Glauber dynamics of the Blume–Capel model on the martini lattice

Every site of the martini lattice, a honeycomb with every second site replaced by a triangle (each triangle site has 2 triangle bonds and 1 linking bond; each lone site has 3 linking bonds) has a spin +, 0 or −. A configuration's weight has a factor 3/2 per bond that is ++ or −− (its inverse if +−). At rate 1 each site is redrawn given the rest. Bound the generator's least nonzero decay rate Δ, for all large periodic systems whose sides are multiples of 6 cells.

All bounds and ranges are rounded outwards (lower limits down, upper ones up). The percentage width comes from the printed bounds.

Dobrushin's bound. A one-site difference between two coupled copies heals at rate 1. It spreads to a neighbour no faster than its influence, the total variation by which it changes that neighbour's law. So Δ ≥ 1 − Σ influence. Throughout, outside neighbours are treated as independent, even if shared or adjacent, which only adds cases. A site's law, as one neighbour (the partner) changes, with one row for each value of its odds, up to symmetry:
other neighbours | odds +:0:− without the partner | odds if the partner is +, 0, − | influence (decimals rounded up)
triangle site, triangle bond:
triangle +, linking − | 1:1:1 | 9:6:4, 1:1:1, 4:6:9 | 5/19
triangle +, linking 0 | 9:6:4 | 81:36:16, 9:6:4, 1:1:1 | 110/399
triangle +, linking + | 81:36:16 | 729:216:64, 81:36:16, 9:6:4 | 0.2489
triangle site, linking bond:
triangle +− | 1:1:1 | 9:6:4, 1:1:1, 4:6:9 | 5/19
triangle +0 | 9:6:4 | 81:36:16, 9:6:4, 1:1:1 | 110/399
triangle ++ | 81:36:16 | 729:216:64, 81:36:16, 9:6:4 | 0.2489
lone site, linking bond:
linking +− | 1:1:1 | 9:6:4, 1:1:1, 4:6:9 | 5/19
linking +0 | 9:6:4 | 81:36:16, 9:6:4, 1:1:1 | 110/399
linking ++ | 81:36:16 | 729:216:64, 81:36:16, 9:6:4 | 0.2489
Here 1 − max(2·110/399 + 1·110/399, 3·110/399) gives Δ ≥ 23/133.

Pairs. Minus the generator is a sum H of projectors hₓ = 1 − (conditional average over site x), which commute unless adjacent, so H² ≥ H + Σ{h,h′} over bonds. Also {h,h′} ≥ −c(th + h′/t) for any t > 0, with c the two sites' maximal correlation given the rest. The largest distinct values:
bond | their odds without each other | joint weights | c²
triangle | 9:6:4, 9:6:4 | [[81,36,16], [36,24,16], [16,16,16]] | 0.0585
triangle | 9:6:4, 1:1:1 | [[81,54,36], [36,36,36], [16,24,36]] | 0.0643
triangle | 9:6:4, 4:6:9 | [[81,81,81], [36,54,81], [16,36,81]] | 0.0608
triangle | 1:1:1, 1:1:1 | [[9,6,4], [6,6,6], [4,6,9]] | 25/361
linking | 9:6:4, 9:6:4 | [[81,36,16], [36,24,16], [16,16,16]] | 0.0585
linking | 9:6:4, 1:1:1 | [[81,54,36], [36,36,36], [16,24,36]] | 0.0643
linking | 9:6:4, 4:6:9 | [[81,81,81], [36,54,81], [16,36,81]] | 0.0608
linking | 1:1:1, 1:1:1 | [[9,6,4], [6,6,6], [4,6,9]] | 25/361
So c ≤ 5/19 on triangle bonds and 5/19 on linking bonds. Then 1 − max(2·5/19 + 1·5/19, 3·5/19) gives Δ ≥ 4/19.

The coefficient of h may depend on the other sites, which h leaves alone. An exact check shows {h,h′} + ah + a′h′ ≥ 0 with these a, listed by the site's odds without its partner, for partner +, 0, −:
triangle site, triangle bond: 81:36:16 → 0.25, 0.21, 0.2; 9:6:4 → 0.27, 0.24, 0.25; 16:36:81 → 0.2, 0.21, 0.25; 1:1:1 → 0.28, 0.25, 0.28; 4:6:9 → 0.25, 0.24, 0.27
lone site, linking bond: 81:36:16 → 0.25, 0.21, 0.2; 9:6:4 → 0.27, 0.24, 0.25; 1:1:1 → 0.28, 0.25, 0.28; 4:6:9 → 0.25, 0.24, 0.27; 16:36:81 → 0.2, 0.21, 0.25
triangle site, linking bond: 81:36:16 → 0.25, 0.21, 0.2; 9:6:4 → 0.27, 0.24, 0.25; 1:1:1 → 0.28, 0.25, 0.28; 4:6:9 → 0.25, 0.24, 0.27; 16:36:81 → 0.2, 0.21, 0.25
Over its bonds, a site's a add up, for example, to 0.2 + 0.28 + 0.28 = 0.76 amid triangle +−, linking + (triangle); 0.24 + 0.28 + 0.24 = 0.76 amid triangle +0, linking 0 (triangle); 0.25 + 0.25 + 0.25 = 0.75 amid triangle +−, linking 0 (triangle); 0.25 + 0.25 + 0.25 = 0.75 amid triangle +0, linking − (triangle); 0.2 + 0.28 + 0.28 = 0.76 amid triangle +−, linking − (triangle); 0.25 + 0.25 + 0.25 = 0.75 amid triangle 0−, linking + (triangle); 0.25 + 0.25 + 0.25 = 0.75 amid linking +0− (lone). The largest possible sum is 0.76, so Δ ≥ 0.24.

Clusters. A semidefinite program shares the products in H² among the bonds and the connected sets of k sites, so that each set's Σb{h,h′} + Σah is ≥ 0 for every boundary. Then Δ ≥ 1 − Σa, summed over the sets that contain a site.
k | shapes | boundary cases | Δ ≥ (each a constant) | Δ ≥ (each a depends on the neighbours) | unknowns in the latter | seconds
2 | 2 | 40 | 0.210 | 0.260 | 45 | 0.09
3 | 3 | 170 | 0.242 | 0.280 | 159 | 3
Without the positive products of non-neighbours, k = 3 gives 0.279.

Upper bound. Δ ≤ ⟨H²⟩/⟨H⟩ for any test function. Take Σεₓuₓ, with u = 1, 0, −1 on +, 0, − and ε of one sign. With dₓ = hₓuₓ, the ratio is 1 + 2Σ_bonds Re(ε*ε′)⟨dd′⟩/Σ_sites |ε|²⟨d²⟩. Each average lies between its extremes over all boundary conditions of a surrounding patch:
patch | ⟨d²⟩ triangle | ⟨d²⟩ lone | ⟨dd′⟩ triangle | ⟨dd′⟩ linking | Δ ≤
6 sites (0.03 s) | 0.53 to 0.563 | 0.528 to 0.584 | −0.134 to −0.122 | −0.136 to −0.119 | 0.364
10 sites (0.08 s) | 0.543 to 0.555 | 0.557 to 0.568 | −0.131 to −0.127 | −0.132 to −0.126 | 0.321
12 sites (0.3 s) | 0.545 to 0.554 | 0.559 to 0.568 | −0.131 to −0.127 | −0.132 to −0.128 | 0.314
Per cell, the last is 1 + (−6·0.127 − 6·0.128)/(3·0.554 + 0.568). So 0.280 ≤ Δ ≤ 0.314, a width of 11% of the upper bound.